Sturmian bounds for H₉⁸⁺ as a piece of the square lattice

Nuclei 1–9, each of charge 1, are fixed in the xy plane at (0,0), (1,0), (1,1), (1,2), (2,1), (3,0), (3,1), (3,2) and (4,0), in units of 1.2. An electron in ℝ³, at distances r₁, …, r₉ from them, has H = −½Δ − 1/r₁ − … − 1/r₉ in atomic units. We enclose its ground energy E.

Bounds are rounded outwards (lower ones down, upper ones up), and the ratios Mv/v up for E's lower bound and down for its upper one. Gaps and percentages of −E come from the printed bounds.

The point group C₂v makes the sites within {1,9}, {2,6}, {3,7} and {4,8} equivalent. The table gives the distances Rᵢⱼ, the potential of the other charges Zⱼ, and ⟨H⟩ (rounded up) in each nucleus's own 1s orbital. Distances, overlaps and matrices are shown rounded, but used unrounded.
site | to 1,9 | to 2,6 | to 3,7 | to 4,8 | to 5 | Σ Zⱼ/Rᵢⱼ | 1s energy
1 | 4.8 | 1.2, 3.6 | 1.70, 3.79 | 2.68, 4.33 | 2.68 | 3.15 | −3.41
2 | 1.2, 3.6 | 2.4 | 1.2, 2.68 | 2.4, 3.39 | 1.70 | 4.03 | −4.11
3 | 1.70, 3.79 | 1.2, 2.68 | 2.4 | 1.2, 2.68 | 1.2 | 4.51 | −4.43
4 | 2.68, 4.33 | 2.4, 3.39 | 1.2, 2.68 | 2.4 | 1.70 | 3.53 | −3.76
5 | 2.68 (×2) | 1.70 (×2) | 1.2 (×2) | 1.70 (×2) | – | 4.77 | −4.71
Site 5 gives E ≤ −4.71, and merging all 9 units of charge gives E ≥ −40.5.

In the inner product of −½Δ + k²/2, k/rᵢ = Σₙ Pᵢₙ/n, where Pᵢₙ projects on the n² Sturmians of shell n about site i (hydrogen orbitals, all with exponent k). So H ≥ −k²/2 exactly when K = Σ ZᵢPᵢₙ/n is at most k (Birman–Schwinger). Past shell N, replacing 1/n by 1/(N+1) raises K and gives a lower bound on E, while replacing it by 0 gives an upper bound. As Σₙ Pᵢₙ = 1, either leaves a finite matrix.

For N = 1, K ≤ 4.5 + ½Σ ZᵢPᵢ₁, and that sum's nonzero eigenvalues are those of Mᵢⱼ = S(Rᵢⱼ)Zⱼ, with the overlap S(R) = (1+kR)e^(−kR). For a positive v, the top one lies between the least and greatest (Mv)ᵢ/vᵢ (Collatz–Wielandt). At k = 5.1, S(1.2) = 0.016, S(1.70) = 0.0017 and the rest are under 0.0005. Here are M, with its columns summed over equivalent sites, and a v:
M | 1,9 | 2,6 | 3,7 | 4,8 | 5 | v | Mv/v
1 | 1.000 | 0.016 | 0.002 | <0.001 | <0.001 | 1 | 1.018
2 | 0.016 | 1.000 | 0.016 | <0.001 | 0.002 | 1 | 1.034
3 | 0.002 | 0.016 | 1.000 | 0.016 | 0.016 | 1 | 1.049
4 | <0.001 | <0.001 | 0.016 | 1.000 | 0.002 | 1 | 1.018
5 | <0.001 | 0.003 | 0.031 | 0.003 | 1 | 1 | 1.039
So K ≤ 4.5 + 1.049/2 ≤ 5.1, and E ≥ −13.005.
For the upper bound, K ≥ Σ ZᵢPᵢ₁. At k = 1.95, S(1.2) = 0.322, S(1.70) = 0.157, S(2.4) = 0.053, S(2.68) = 0.033, S(3.39) = 0.010, S(3.6) = 0.0072, S(3.79) = 0.0051, S(4.33) = 0.0020 and S(4.8) = 0.00089. Here are M, with its columns summed over equivalent sites, and a v:
M | 1,9 | 2,6 | 3,7 | 4,8 | 5 | v | Mv/v
1 | 1.001 | 0.329 | 0.163 | 0.035 | 0.033 | 5 | 1.967
2 | 0.329 | 1.053 | 0.355 | 0.063 | 0.157 | 8 | 1.965
3 | 0.163 | 0.355 | 1.053 | 0.355 | 0.322 | 10 | 1.984
4 | 0.035 | 0.063 | 0.355 | 1.053 | 0.157 | 6 | 2.046
5 | 0.067 | 0.315 | 0.643 | 0.315 | 1 | 11 | 2.016
So K reaches 1.965 ≥ 1.95, and E ≤ −1.90125.

More shells, with k tuned, give these bounds in interval arithmetic. Only functions invariant under C₂v are needed, as the ground state is positive.
N | functions | tail 9/(N+1) | lower | upper | gap/(−E) | time
1 | 5 | 9/2 | −12.6 | −1.9 | 205% | 20 ms
2 | 19 | 3 | −7.24 | −2.96 | 82% | 20 ms
3 | 47 | 9/4 | −5.83 | −3.85 | 38% | 20 ms
4 | 93 | 9/5 | −5.42 | −4.49 | 18% | 30 ms
6 | 258 | 9/7 | −5.26 | −5.07 | 3.6% | 70 ms
8 | 550 | 1 | −5.228 | −5.187 | 0.79% | 0.3 s
12 | 1659 | 9/13 | −5.2199 | −5.2111 | 0.17% | 4.7 s
From N = 8 to 12 the gap falls like N^−3.8. The upper bound passes site 5's −4.71 by N = 6. An uncertified Ritz calculation in 423 Gaussians gives −5.2168.

A cut only misprices the weight beyond it. Here, uncertified, are the N = 12 trial state's weights ⟨Pᵢₙ⟩ in percent, the Gaussians' ⟨1/rᵢ⟩ = −∂E/∂Zᵢ, and the same derivative of the N = 2 lower bound.
site | n=1 | 2 | 3 | 4 | 5 | 6 | 7 | n>7 | ⟨1/rᵢ⟩ | at N=2
1 | 0.5 | 2.8 | 9.6 | 18.9 | 23.3 | 20.0 | 13.1 | 11.8 | 0.405 | 1.16
2 | 5.7 | 15.3 | 26.6 | 27.1 | 15.9 | 5.9 | 1.7 | 1.8 | 0.648 | 1.34
3 | 16.9 | 26.6 | 25.2 | 17.2 | 9.0 | 3.1 | 0.8 | 1.2 | 0.880 | 1.64
4 | 2.8 | 11.3 | 25.8 | 29.9 | 18.1 | 7.1 | 2.5 | 2.5 | 0.578 | 1.22
5 | 36.6 | 36.9 | 19.9 | 5.0 | 0.9 | 0.2 | 0.1 | 0.4 | 1.22 | 1.73
So ⟨−½Δ⟩ ≈ −5.217 + 2×0.405 + 2×0.648 + 2×0.880 + 2×0.578 + 1.22 ≈ 1.0. Cutting only some sites from 8 shells to 2 drops the lower bound from −5.228 to −5.807 for {1,9} (11% of −E), −5.560 for {4,8} (6.4%), −5.508 for {2,6} (5.4%), −5.391 for {3,7} (3.1%) and −5.246 for {5} (0.35%).

Multiplying every length by t, at N = 8, with the nuclear repulsion U ≥ 17.60/t:
t | E | gap/(−E) | E + U at least
0.25 | [−14.465, −14.452] | 0.090% | 55.9
0.5 | [−8.934, −8.915] | 0.21% | 26.2
0.75 | [−6.562, −6.534] | 0.43% | 16.9
1 | [−5.228, −5.187] | 0.79% | 12.3
1.25 | [−4.370, −4.309] | 1.4% | 9.71
1.5 | [−3.773, −3.683] | 2.4% | 7.96
2 | [−3.00, −2.84] | 5.6% | 5.80
E rises with t (Lieb–Simon), so each row's lower bound holds out to the next, starting from −40.5 at t = 0. That keeps E + U above hydrogen's −0.5 for all t ≤ 2.